Closed-form bounds for a 15-site piece of the square lattice in the Hubbard model

The sites, with one orbital each, lie on a square grid:

 1   2       3   4
 5   6   7   8   9
        10  11  12
        13  14  15

The 20 nearest-neighbour bonds are 1–2, 3–4, 5–6–7–8–9, 10–11–12, 13–14–15, 1–5, 2–6, 3–8, 4–9, 7–10, 8–11, 9–12, 10–13, 11–14 and 12–15. The Hamiltonian is H = −t Σ hᵢⱼ + U Σ nᵢ↑nᵢ↓, where hᵢⱼ = Σσ (c†ᵢσ cⱼσ + h.c.) hops along a bond. Here t = 1 and U = 2.4, so energies are in units of t.

We bracket E₀, the lowest energy of this finite lattice model with 15 electrons, from the bond graph and its spectrum. Working figures are rounded, while bounds come from interval arithmetic.

Bounds are rounded outwards (lower ones down, upper ones up), and working figures to the nearest. Gaps and percentages come from the printed bounds.

The graph is bipartite, with the eight sites 2, 3, 5, 7, 9, 11, 13 and 15 on one sublattice and seven on the other, so by Lieb's theorem the ground state has spin 1/2. Its adjacency matrix A has one zero eigenvalue, and the others are ±x, where y = x² solves y⁷ − 20y⁶ + 141y⁵ − 439y⁴ + 598y³ − 299y² + 45y − 2 = 0. So x = 2.9817, 2.1522, 1.8902, 1.4437, 0.7801, 0.3583 and 0.2889. Dropping the repulsion gives E₀ ≥ −2Σx ≥ −19.791.

At half filling the repulsion equals 1.2Σ(nᵢ − 1)². Give each site all of its repulsion and half of each hop. Its d neighbours act as one orbital with hopping √d/2, so that star's lowest energy is 0.6 − √(0.36 + d). With seven of degree 2, six of degree 3 and two of degree 4, E₀ ≥ −7×0.9363 − 6×1.2331 − 2×1.4881 = −16.9289.

Langer and Mattis's bound splits H − 9 by spin, into two copies of Tσ + 0.6Σsᵢ(nᵢσ − ½), where Tσ is one spin's hopping and sᵢ = 2nᵢ,−σ − 1 = ±1 is conserved. With s the diagonal matrix of those signs, each is at least −½tr√(A² + 0.36 − 0.6(As + sA)). Changing sign on one sublattice reverses only the last term, so by concavity it can be dropped:
E₀ ≥ 9 − tr√(A² + 0.36) ≈ 9 − 2(3.0415 + 2.2343 + 1.9831 + 1.5634 + 0.9842 + 0.6988 + 0.6659) − 0.6 = −13.9424, and the certified bound is E₀ ≥ −13.943.

For upper bounds, let the two spins fill the negative levels of −A with opposite staggered potentials ±Δ. At Δ = 0.7, with ω = √(x² + Δ²), each eigenvalue ±x contributes −x²/ω to the hopping energy and Δ/ω to the total staggered moment.

x | eigenvalues | ω | x²/ω | Δ/ω
2.9817 | 2 | 3.0628 | 2.9027 | 0.2285
2.1522 | 2 | 2.2632 | 2.0466 | 0.3093
1.8902 | 2 | 2.0157 | 1.7725 | 0.3473
1.4437 | 2 | 1.6045 | 1.2990 | 0.4363
0.7801 | 2 | 1.0481 | 0.5806 | 0.6679
0.3583 | 2 | 0.7864 | 0.1632 | 0.8901
0.2889 | 2 | 0.7573 | 0.1102 | 0.9243
0.0000 | 1 | 0.7000 | 0.0000 | 1.0000

The hopping energy is −17.7496, and the moment per site is m = 0.57383. Each site's double occupancy is (1 − mᵢ²)/4, and uneven moments only lower the total, so this spin-density wave's repulsion is at most 9(1 − m²) ≈ 6.0365, and E₀ ≤ −11.713. A self-consistent unrestricted determinant reaches −11.748, with |n↑ − n↓| = 0.69 (2, 5), 0.63 (1), 0.60 (3, 15), 0.58 (4), 0.57 (13), 0.55 (9, 11), 0.52 (10), 0.51 (6, 14), 0.49 (8), 0.47 (12) and 0.46 (7) on the sites in brackets.

A product of singlets puts the two-electron ground state on 1–5, 3–8, 4–9, 6–7, 10–13, 11–14 and 12–15 (1.2 − √5.44 = −1.1324 each), and leaves one electron on site 2. The other 13 bonds average to zero, so E₀ ≤ −7.926.

With the unrestricted determinant, −13.943 ≤ E₀ ≤ −11.748, a gap of 19% of that state's binding energy from separate sites. Redoing the closed-form constructions at other U gives:

U | E₀ ≥ | ≤ spin-density wave | ≤ product of singlets | gap to the best of these
0.5 | −18.186 | −17.923 | −12.358 | 1.5%
1 | −16.838 | −16.084 | −10.930 | 4.7%
2 | −14.671 | −12.795 | −8.652 | 15%
4 | −11.569 | −8.497 | −5.798 | 36%
8 | −7.893 | −4.768 | −3.304 | 66%
16 | −4.620 | −2.469 | −1.723 | 87%